An SU(N) antiferromagnet on a wheel with six spokes

Each site has one of N colours A, B, …, and Pᵢⱼ swaps two sites. Enclose the lowest eigenvalue E₀ of
  (a) H = P₁₂ + P₁₆ + 4P₁₇ + 4P₂₃ + 4P₂₇ + P₃₄ + 4P₃₇ + 4P₄₅ + 4P₄₇ + P₅₆ + 4P₅₇ + 4P₆₇, with N = 3
  (b) H = 3P₁₂ + 2P₁₆ + 3P₁₇ + 3P₂₃ + 3P₂₇ + 2P₃₄ + 3P₃₇ + 2P₄₅ + 2P₄₇ + 3P₅₆ + 4P₅₇ + 4P₆₇, with N = 3
  (c) H = P₁₂ + 2P₁₆ + 2P₁₇ + P₂₃ + P₂₇ + 2P₃₄ + 2P₃₇ + 2P₄₅ + P₄₇ + 2P₅₆ + 4P₅₇ + P₆₇, with N = 3

Bounds are rounded outwards (lower ones down, upper ones up). Percentages come from the rounded numbers as printed.

(a) Each swap is ±1, so E₀ ≥ −36. A group of sites is classified by Young diagrams of at most N rows, written by their row lengths. The sum of the swaps of a new site with the group equals the content of the new box, its column minus its row (Jucys and Murphy). Too few colours forbid the lowest contents. The swaps of two new sites with a group add up to their two contents minus their own swap, which must be 1 if their boxes share a row and −1 if they share a column. Split H into the left sides of
  (1/2)(P₁₂ + P₁₆ + P₂₇ + P₆₇) ≥ −1: adding 1 and 7 to {2, 6} gives at least 1 − 2 − 1 from (1, 1), −1 + 0 − 1 from (2)
  (1/2)(P₁₂ + P₁₇ + P₂₃ + P₃₇) ≥ −1: adding 1 and 3 to {2, 7} gives at least 1 − 2 − 1 from (1, 1), −1 + 0 − 1 from (2)
  (1/2)(P₁₆ + P₁₇ + P₅₆ + P₅₇) ≥ −1: adding 1 and 5 to {6, 7} gives at least 1 − 2 − 1 from (1, 1), −1 + 0 − 1 from (2)
  (1/2)(P₂₃ + P₂₇ + P₃₄ + P₄₇) ≥ −1: adding 2 and 4 to {3, 7} gives at least 1 − 2 − 1 from (1, 1), −1 + 0 − 1 from (2)
  (1/2)(P₃₄ + P₃₇ + P₄₅ + P₅₇) ≥ −1: adding 3 and 5 to {4, 7} gives at least 1 − 2 − 1 from (1, 1), −1 + 0 − 1 from (2)
  (1/2)(P₄₅ + P₄₇ + P₅₆ + P₆₇) ≥ −1: adding 4 and 6 to {5, 7} gives at least 1 − 2 − 1 from (1, 1), −1 + 0 − 1 from (2)
  3(P₁₇ + P₂₇ + P₃₇ + P₄₇ + P₅₇ + P₆₇) ≥ −6: site 7's box has content at least 1 − N = −2
  3P₂₃ + 3P₄₅ ≥ −6
The shared terms add up: 3 + 1/2 + 1/2 = 4 for P₂₃, P₄₅; 1/2 + 1/2 = 1 for P₁₂, P₁₆, P₅₆, P₃₄; 1/2 + 1/2 + 3 = 4 for P₂₇, P₆₇, P₁₇, P₃₇, P₅₇, P₄₇. So E₀ ≥ −18.

For an upper bound, take the antisymmetric states of colours ABC on sites 1, 6 and 7; BC on sites 2 and 3; AB on sites 4 and 5. A swap is −1 within a group, and between groups its mean is the chance that the two colours agree. So ⟨H⟩ = 1/3 − 1 + 4·(−1) + 4·(−1) + 4·(1/3) + 1/4 + 4·(1/3) + 4·(−1) + 4·(1/3) + 1/3 + 4·(1/3) + 4·(−1) = −43/4 = −10.75.

Hence −18 ≤ E₀ ≤ −10.75, a gap of 32% of the trial energy's depth below the spectrum's mean (at 12). Numerically (uncertified) E₀ ≈ −15.7419, so the upper bound has 69% of the slack.

(b) Each swap is ±1, so E₀ ≥ −34. Split H into the left sides of
  P₁₂ + P₁₆ + P₂₇ + P₆₇ ≥ −2: adding 1 and 7 to {2, 6} gives at least 1 − 2 − 1 from (1, 1), −1 + 0 − 1 from (2)
  P₁₆ + P₁₇ + P₅₆ + P₅₇ ≥ −2: adding 1 and 5 to {6, 7} gives at least 1 − 2 − 1 from (1, 1), −1 + 0 − 1 from (2)
  P₁₂ + P₂₃ + P₂₇ ≥ −2: site 2's box has content at least −2
  2(P₂₃ + P₃₄ + P₃₇) ≥ −4: site 3's box has content at least −2
  P₄₅ + P₄₇ + P₅₆ + P₆₇ ≥ −2: adding 4 and 6 to {5, 7} gives at least 1 − 2 − 1 from (1, 1), −1 + 0 − 1 from (2)
  P₄₅ + P₅₆ + P₅₇ ≥ −2: site 5's box has content at least −2
  P₁₇ + P₅₇ + P₆₇ ≥ −2: site 7's box has content at least −2
  P₁₇ + P₂₇ + P₃₇ + P₄₇ + P₅₇ + P₆₇ ≥ −2: site 7's box has content at least −2
  P₁₂ ≥ −1
Here 1 + 1 + 1 = 3 for P₁₂, P₂₇, P₁₇, P₅₆; 1 + 1 = 2 for P₁₆, P₄₅, P₄₇; 1 + 1 + 1 + 1 = 4 for P₆₇, P₅₇; 1 + 2 = 3 for P₂₃; 2 + 1 = 3 for P₃₇. So E₀ ≥ −19.

For an upper bound, take the antisymmetric states of colours ABC on sites 1, 2 and 3; A on site 4; ABC on sites 5, 6 and 7. So ⟨H⟩ = 3·(−1) + 2·(1/3) + 3·(1/3) + 3·(−1) + 3·(1/3) + 2·(1/3) + 3·(1/3) + 2·(1/3) + 2·(1/3) + 3·(−1) + 4·(−1) + 4·(−1) = −34/3 ≤ −11.3333.

Hence −19 ≤ E₀ ≤ −11.3333, a gap of 34% of the trial energy's depth below the spectrum's mean (at 34/3). Numerically E₀ ≈ −13.4384, so the lower bound has 73% of the slack.

(c) Each swap is ±1, so E₀ ≥ −21. Split H into the left sides of
  (1/4)(P₁₂ + P₁₆ + P₂₇ + P₆₇) ≥ −1/2: adding 1 and 7 to {2, 6} gives at least 1 − 2 − 1 from (1, 1), −1 + 0 − 1 from (2)
  (1/4)(P₁₂ + P₁₇ + P₂₃ + P₃₇) ≥ −1/2: adding 1 and 3 to {2, 7} gives at least 1 − 2 − 1 from (1, 1), −1 + 0 − 1 from (2)
  (7/4)(P₁₆ + P₁₇ + P₅₆ + P₅₇) ≥ −7/2: adding 1 and 5 to {6, 7} gives at least 1 − 2 − 1 from (1, 1), −1 + 0 − 1 from (2)
  (1/4)(P₂₃ + P₂₇ + P₃₄ + P₄₇) ≥ −1/2: adding 2 and 4 to {3, 7} gives at least 1 − 2 − 1 from (1, 1), −1 + 0 − 1 from (2)
  (1/2)(P₁₂ + P₂₃ + P₂₇) ≥ −1: site 2's box has content at least −2
  (7/4)(P₃₄ + P₃₇ + P₄₅ + P₅₇) ≥ −7/2: adding 3 and 5 to {4, 7} gives at least 1 − 2 − 1 from (1, 1), −1 + 0 − 1 from (2)
  (1/4)(P₄₅ + P₄₇ + P₅₆ + P₆₇) ≥ −1/2: adding 4 and 6 to {5, 7} gives at least 1 − 2 − 1 from (1, 1), −1 + 0 − 1 from (2)
  (1/2)(P₄₇ + P₅₇ + P₆₇) ≥ −1: site 7's box has content at least −2
Here 1/4 + 1/4 + 1/2 = 1 for P₁₂, P₂₇, P₆₇, P₂₃, P₄₇; 1/4 + 7/4 = 2 for P₁₆, P₁₇, P₃₇, P₃₄; 7/4 + 1/4 = 2 for P₅₆, P₄₅; 7/4 + 7/4 + 1/2 = 4 for P₅₇. So E₀ ≥ −11.

For an upper bound, take the antisymmetric states of colours AC on sites 1 and 6; BC on sites 2 and 3; ABC on sites 4, 5 and 7. So ⟨H⟩ = 1/4 + 2·(−1) + 2·(1/3) − 1 + 1/3 + 2·(1/3) + 2·(1/3) + 2·(−1) − 1 + 2·(1/3) + 4·(−1) + 1/3 = −77/12 ≤ −6.4166.

Hence −11 ≤ E₀ ≤ −6.4166, a gap of 34% of the trial energy's depth below the spectrum's mean (at 7). Numerically E₀ ≈ −8.5835, so the lower bound has 53% of the slack.